Proving Temple's hypothesis for ¹Σ⁺, ³Σ⁺ and ³Π in Li₃⁷⁺ (line with spacings R and 3R/2, R = 0.8 bohr)

Two electrons move in the continuum around fixed nuclei: Li(1), Li(2) and Li(3) lie on a line in that order, with spacings R and 3R/2, where R = 0.8. In atomic units Ĥ = h₁ + h₂ + 1/r₁₂, with h = −∇²/2 − 3/r_Li(1) − 3/r_Li(2) − 3/r_Li(3). Energies omit the nuclear repulsion, 9/0.8 + 9/1.2 + 9/2 = 23.25. The point group is C∞v, of whose rotations about the z axis only multiples of 45° are used to sort the states. In each of the sectors ¹Σ⁺ (totally symmetric), ³Σ⁺ and ³Π (transforming like x), the levels are E₀ ≤ E₁ ≤ …, with each multiplet counted once. How much repulsion must a bound on E₁ keep for Temple's inequality to bound E₀?

Bounds are rounded outwards (lower ones and ρ down, upper ones up). Gaps and widths come from the printed numbers, and the gaps are rounded up.

For a normalized ψ of K symmetrized correlated Gaussians, λ = ⟨Ĥ⟩ is an upper bound and r = (Ĥ − λ)ψ is the residual. If λ < ρ ≤ E₁, then (Ĥ − E₀)(Ĥ − ρ) ≥ 0, which gives Temple's E₀ ≥ λ − ‖r‖²/(ρ − λ). Even with half its kinetic energy, h is certified to stay above −16.7. So with T the electrons' kinetic energy and any s > 0, Ĥ + c ≥ (T + s)/2 for c = 33.4 + s/2. Dividing the product by Ĥ + c discounts the residual's short wavelengths, and gives the weighted bound E₀ ≥ λ − μ(ρ + c)/(ρ − λ) for a certified μ ≥ 2⟨r|(T + s)⁻¹|r⟩. Both norms are rounded up far enough to cover the rounding of λ.

The states of h below −1.85 are counted by the eigenvalues above 1 of its Birman–Schwinger kernel. Expanding that in 1950 Sturmians, with a bound on the rest, shows that eigenvalue number 32 is at most 0.98, so there are only 31: 11×σ + 6×π + 3×δ + φ. Gaussian orbitals |i⟩ approximate those, and 3×π + 5×σ + δ more, marked °, allow for correlation. Bounds on their residuals prove h ≥ Σ eᵢ|i⟩⟨i| − 1.85(1 − P), where P projects on all 44. These are the main ones used below, with their radius about the centre of charge, their mean inverse distance from each kind of centre (which shows where they sit) and their e:

orbital | √⟨r²⟩ | ⟨1/r_Li(1)⟩ | ⟨1/r_Li(2)⟩ | ⟨1/r_Li(3)⟩ | e
1σ | 0.687 | 1.91 | 2.67 | 0.75 | −11.178
2σ | 1.04 | 1.40 | 1.17 | 2.04 | −8.818
3σ | 1.06 | 1.72 | 1.69 | 1.69 | −7.739
1π | 1.10 | 0.97 | 1.18 | 0.71 | −5.590
4σ | 1.4 | 0.81 | 1.03 | 0.76 | −4.588
2π | 1.5 | 0.77 | 0.79 | 0.86 | −4.165
5σ | 1.8 | 0.72 | 0.80 | 0.86 | −3.833
6σ | 1.8 | 0.96 | 0.80 | 0.75 | −3.451
4π | 2.0 | 0.61 | 0.58 | 0.62 | −2.733
5π | 2.8 | 0.46 | 0.47 | 0.48 | −2.344
8π° | 1.9 | 0.96 | 0.88 | 0.95 | −1.013
16σ° | 1.9 | 1.01 | 2.24 | 1.37 | −0.198

Without repulsion a configuration has its bare energy, the sum of its e. A state with an electron outside P is only known to lie above −11.178 − 1.85 = −13.028, a ceiling on every bound from these orbitals. Bazley's projection restores part of the repulsion: by Cauchy–Schwarz, 1/r₁₂ is at least the operator that is (Q r₁₂ Q)⁻¹ on a set Q of configurations and 0 elsewhere, so that replacement lowers every level. A bound is set either by an eigenvalue of the matrix inside Q or by something left outside. Q starts from the lowest two configurations. Each later step adds the lowest one outside if that holds the bound down, and otherwise the one that gains most at that step. The first few give a certificate: with their bare energies D on a diagonal and a rounded matrix M ≥ Q r₁₂ Q, completing squares in D + M⁻¹ − x leaves as many negative ones as there are eigenvalues below x. That is done with the exact M⁻¹ and shown rounded, without terms under 0.0005, and rounding M and x can leave it a little below the table's row for the same configurations. The conclusions use each table's last row, and not these short certificates. Each table also shows how far below λ the two bounds on E₀ fall with that ρ, rounded up.

¹Σ⁺ has 16·17/2 (σ⊗σ) + 9·10/2 (π⊗π) + 4·5/2 (δ⊗δ) + 1·2/2 (φ⊗φ) = 192 configurations. With K = 256 (50 s), λ = −20.674393, ‖r‖² = 0.843, s = 5, c = 35.9 and μ = 2.30×10⁻⁵.

added to Q | its bare energy | ρ set by | ρ | ρ − λ | Temple gap | weighted gap
nothing |  | 1σ 2σ | −19.996 | 0.678393 | 1.25 | 0.000540
(1σ)² | −11.178 − 11.178 = −22.356 | 1σ 2σ | −19.996 | 0.678393 | 1.25 | 0.000540
1σ 2σ | −11.178 − 8.818 = −19.996 | Q's matrix | −19.070 | 1.604393 | 0.526 | 0.000242
1σ 5σ | −11.178 − 3.833 = −15.011 | Q's matrix | −19.052 | 1.622393 | 0.520 | 0.000239
(2σ)² | −8.818 − 8.818 = −17.636 | Q's matrix | −19.040 | 1.634393 | 0.516 | 0.000238
1σ 3σ | −11.178 − 7.739 = −18.917 | Q's matrix | −19.030 | 1.644393 | 0.513 | 0.000236
2σ 3σ | −8.818 − 7.739 = −16.557 | Q's matrix | −19.023 | 1.651393 | 0.511 | 0.000236
all 192 |  | Q's matrix | −18.956 | 1.718393 | 0.491 | 0.000227

Dropping the repulsion already gives ρ > λ. For the first three, with x = −19.053:

rows of M | rows of M⁻¹, to four decimals | diagonal of D + M⁻¹ − x
0.745  −0.079  −0.043 | 1.3560  0.1058  0.0439 | −1.9470
−0.079  1.094  −0.196 | 0.1058  0.9405  0.1048 | −0.0025
−0.043  −0.196  1.802 | 0.0439  0.1048  0.5674 | 4.6094

The quadratic form is about 4.609(v₃ + 0.010v₁ + 0.023v₂)² − 1.947(v₁ − 0.054v₂)² + 0.0007v₂². Outside Q nothing is below 1σ 3σ at −18.917, so E₁ ≥ −19.053, against the table's −19.052.

³Σ⁺ has 16·15/2 (σ⊗σ) + 9·8/2 (π⊗π) + 4·3/2 (δ⊗δ) = 162 configurations. With K = 256 (52 s), λ = −19.171044, ‖r‖² = 0.855, s = 5, c = 35.9 and μ = 2.31×10⁻⁵.

added to Q | its bare energy | ρ set by | ρ | ρ − λ | Temple gap | weighted gap
nothing |  | 1σ 3σ | −18.917 | 0.254044 | 3.37 | 0.001545
1σ 2σ | −11.178 − 8.818 = −19.996 | 1σ 3σ | −18.917 | 0.254044 | 3.37 | 0.001545
1σ 3σ | −11.178 − 7.739 = −18.917 | Q's matrix | −18.046 | 1.125044 | 0.760 | 0.000367
1σ 6σ | −11.178 − 3.451 = −14.629 | Q's matrix | −18.035 | 1.136044 | 0.753 | 0.000364
2σ 5σ | −8.818 − 3.833 = −12.651 | Q's matrix | −18.029 | 1.142044 | 0.749 | 0.000362
3σ 4σ | −7.739 − 4.588 = −12.327 | Q's matrix | −18.025 | 1.146044 | 0.747 | 0.000361
1σ 16σ° | −11.178 − 0.198 = −11.376 | Q's matrix | −18.020 | 1.151044 | 0.743 | 0.000359
all 162 |  | Q's matrix | −17.957 | 1.214044 | 0.705 | 0.000342

Dropping the repulsion already gives ρ > λ. For the first three, with x = −18.036:

rows of M | rows of M⁻¹, to four decimals | diagonal of D + M⁻¹ − x
1.358  −0.230  −0.007 | 0.7614  0.1471  0.0177 | −1.1986
−0.230  1.211  −0.171 | 0.1471  0.8660  0.0867 | −0.0150
−0.007  −0.171  1.719 | 0.0177  0.0867  0.5904 | 3.9974

The quadratic form is about 3.997(v₃ + 0.004v₁ + 0.022v₂)² − 1.199(v₁ − 0.122v₂)² + 0.0010v₂². Outside Q nothing is below 2σ 3σ at −16.557, so E₁ ≥ −18.036, against the table's −18.035.

³Π has 16·9 (σ⊗π) + 9·4 (π⊗δ) + 4·1 (δ⊗φ) = 184 configurations. With K = 256 (77 s), λ = −15.83012, ‖r‖² = 0.518, s = 10, c = 38.4 and μ = 9.19×10⁻⁵. This ψ also reaches ³Φ, which Bazley's bound puts above −13.028.

added to Q | its bare energy | ρ set by | ρ | ρ − λ | Temple gap | weighted gap
nothing |  | 1σ 2π | −15.343 | 0.48712 | 1.07 | 0.00435
1σ 1π | −11.178 − 5.590 = −16.768 | 1σ 2π | −15.343 | 0.48712 | 1.07 | 0.00435
1σ 2π | −11.178 − 4.165 = −15.343 | Q's matrix | −14.698 | 1.13212 | 0.458 | 0.00193
1σ 5π | −11.178 − 2.344 = −13.522 | Q's matrix | −14.683 | 1.14712 | 0.452 | 0.00191
1σ 8π° | −11.178 − 1.013 = −12.191 | Q's matrix | −14.670 | 1.16012 | 0.447 | 0.00188
1σ 4π | −11.178 − 2.733 = −13.911 | Q's matrix | −14.666 | 1.16412 | 0.445 | 0.00188
2σ 4π | −8.818 − 2.733 = −11.551 | Q's matrix | −14.664 | 1.16612 | 0.445 | 0.00188
all 184 |  | Q's matrix | −14.637 | 1.19312 | 0.435 | 0.00184

Dropping the repulsion already gives ρ > λ. For the first three, with x = −14.684:

rows of M | rows of M⁻¹, to four decimals | diagonal of D + M⁻¹ − x
1.214  −0.133  −0.032 | 0.8324  0.0747  0.0195 | −1.2516
−0.133  1.575  −0.355 | 0.0747  0.6609  0.0871 | 0.0019
−0.032  −0.355  2.720 | 0.0195  0.0871  0.3792 | 1.5412

The quadratic form is about 1.541(v₃ + 0.013v₁ + 0.057v₂)² − 1.252(v₁ − 0.059v₂)² + 0.0013v₂². Outside Q nothing is below 2σ 1π at −14.408, so E₁ ≥ −14.684, against the table's −14.683.

Below, E₀ is enclosed by λ and the smallest gap. Separate Ritz calculations bound E₁ from above. The width of E₀'s enclosure is given relative to the ionization energy (the ion's ground energy, from a separate trial function, less this level's upper bound: −11.171 + 20.674 = 9.503 for ¹Σ⁺, −11.171 + 19.171 = 8.000 for ³Σ⁺, −11.171 + 15.830 = 4.659 for ³Π).

sector | leading configurations of E₀ → E₁ (uncertified) | E₀ | width | E₁ | E₁ − E₀
¹Σ⁺ | (1σ)² (97%) → 1σ 2σ (88%) | [−20.674620, −20.674393] | 0.0024% | [−18.956, −18.919] | [1.718, 1.756]
³Σ⁺ | 1σ 2σ (97%) → 1σ 3σ (97%) | [−19.171386, −19.171044] | 0.0043% | [−17.957, −17.927] | [1.214, 1.245]
³Π | 1σ 1π (98%) → 1σ 2π (97%) | [−15.83196, −15.83012] | 0.039% | [−14.637, −14.610] | [1.193, 1.222]

The second Ritz value of ψ's Gaussians, −14.590 in ³Π, is above E₁ and would be a false ρ. The lowest triplet is ³Σ⁺, as the same methods give ³Π ≥ −15.83196, ³Δ ≥ −13.935 and at least −13.028 in every other sector.